Shooting with a truncated series for a linear-plus-quartic potential in two dimensions

(a) A particle in two dimensions has H = −∇² + V with V = r⁴/2 + 9r (ħ²/2m = 1). E₀ is its lowest energy with angular momentum ℓ = 1. Enclose E₀ with a few terms of a Taylor series.
(b) As in (a), with V = r⁴ + 9r.

(a) Writing ψ = re^(iθ)f(r) makes f a radial function in 4 dimensions, with ∇²f = f″ + 3f′/r and weight r³.

Solve (H − E)Pφ = 0 by a series P = Σcₙrⁿ with c₀ = 1, and cut it off, leaving (H − E)Pφ = Rφ. If P > 0 and R ≥ 0, Barta's inequality gives E₀ ≥ E. If R ≤ 0 up to a first zero of P, then Pφ cut off there is a trial state, and E₀ ≤ E.

With E = 12 and φ = e^(−2r), n(n + 2)cₙ = (4n + 2)cₙ₋₁ − 16cₙ₋₂ + 9cₙ₋₃ + (1/2)cₙ₋₆. So c₁ = 6/3 = 2, c₂ = (20 − 16)/8 = 1/2, c₃ = (7 − 32 + 9)/15 = −16/15, c₄ = (−96/5 − 8 + 18)/24 = −23/60 and c₅ = (−253/30 + 256/15 + 9/2)/35 = 197/525. Stopping there,
  P = 197r⁵/525 − 23r⁴/60 − 16r³/15 + r²/2 + 2r + 1 = (r − 5/3)²(197r³/525 + 1093r²/1260 + 493r/630 + 9/25) + 19213r²/56700 + 5819r/5670 > 0
  R = 197r⁹/1050 − 23r⁸/120 − 8r⁷/15 + 2539r⁶/700 − 17753r⁵/2100 + 7129r⁴/1050 = r⁴(r − 3/2)²(197r³/1050 + 1559r²/4200 + 83r/525 + 14258/4725) + 37601r⁶/151200 + 383r⁵/1575 ≥ 0
so E₀ ≥ 12.

With E = 15 and φ = e^(−5r/2), n(n + 2)cₙ = (5n + 5/2)cₙ₋₁ − (85/4)cₙ₋₂ + 9cₙ₋₃ + (1/2)cₙ₋₆. So c₁ = (15/2)/3 = 5/2, c₂ = (125/4 − 85/4)/8 = 5/4 and c₃ = (175/8 − 425/8 + 9)/15 = −89/60. Stopping there,
  P(2) = 1 + 5 + 5 − 178/15 < 0
  −R = 89r⁷/120 − 5r⁶/8 − 5r⁵/4 + 257r⁴/20 − 2053r³/48 + 599r²/16 = r²(r − 3/2)²(89r³/120 + 8r²/5 + 301r/160 + 1743/160) + 4r²(r − 7/4)² + r²(433/640 − 619r/1920) ≥ 0 up to r = 2
so E₀ ≤ 15.

With E = 14 and φ = e^(−3r), n(n + 2)cₙ = (6n + 3)cₙ₋₁ − 23cₙ₋₂ + 9cₙ₋₃ + (1/2)cₙ₋₆. So c₁ = 9/3 = 3, c₂ = (45 − 23)/8 = 11/4, c₃ = (231/4 − 69 + 9)/15 = −3/20 and c₄ = (−81/20 − 253/4 + 27)/24 = −403/240. Stopping there,
  P(2) = 1 + 6 + 11 − 6/5 − 403/15 < 0
  −R = 403r⁸/480 + 3r⁷/40 − 11r⁶/8 + 1089r⁵/80 − 1813r⁴/48 + 2177r³/80 = r⁴(r − 3/2)²(403r²/480 + 83r/32 + 2891/640) + (1365/64)r³(r − 9/8)² + 413r⁴/7680 + 4487r³/20480 ≥ 0 up to r = 2
so E₀ ≤ 14.

So 12.00 ≤ E₀ ≤ 14.00, a gap of 15% of the height above the bottom of the well. Numerically (uncertified) E₀ ≈ 13.037. On the same scale the lower bound misses it by 8.0%, and the upper bounds 15.00 and 14.00 by 15% and 7.4%.

(b) With E = 12 and φ = e^(−2r), n(n + 2)cₙ = (4n + 2)cₙ₋₁ − 16cₙ₋₂ + 9cₙ₋₃ + cₙ₋₆. So c₁ = 6/3 = 2, c₂ = (20 − 16)/8 = 1/2, c₃ = (7 − 32 + 9)/15 = −16/15, c₄ = (−96/5 − 8 + 18)/24 = −23/60 and c₅ = (−253/30 + 256/15 + 9/2)/35 = 197/525. Stopping there,
  P = 197r⁵/525 − 23r⁴/60 − 16r³/15 + r²/2 + 2r + 1 = (r − 5/3)²(197r³/525 + 1093r²/1260 + 493r/630 + 9/25) + 19213r²/56700 + 5819r/5670 > 0
  R = 197r⁹/525 − 23r⁸/60 − 16r⁷/15 + 1357r⁶/350 − 15653r⁵/2100 + 3827r⁴/525 = r⁴(r − 3/2)²(197r³/525 + 1559r²/2100 + 166r/525 + 1767/560) + 1561r⁵/1200 + 6383r⁴/33600 ≥ 0
so E₀ ≥ 12.

With E = 15 and φ = e^(−3r), n(n + 2)cₙ = (6n + 3)cₙ₋₁ − 24cₙ₋₂ + 9cₙ₋₃ + cₙ₋₆. So c₁ = 9/3 = 3, c₂ = (45 − 24)/8 = 21/8, c₃ = (441/8 − 72 + 9)/15 = −21/40 and c₄ = (−567/40 − 63 + 27)/24 = −669/320. Stopping there,
  P(2) = 1 + 6 + 21/2 − 21/5 − 669/20 < 0
  −R = 669r⁸/320 + 21r⁷/40 − 21r⁶/8 + 5061r⁵/320 − 929r⁴/20 + 2097r³/64 = r⁴(r − 1)²(669r²/320 + 753r/160 + 1503/320) + (6561/320)r³(r − 5/4)² + 71r⁴/640 + 747r³/1024 ≥ 0 up to r = 2
so E₀ ≤ 15.

So 12.0 ≤ E₀ ≤ 15.0, a gap of 22% of the height above the bottom of the well. Numerically (uncertified) E₀ ≈ 13.50. On the same scale the lower bound misses it by 11%, and the upper by 11%.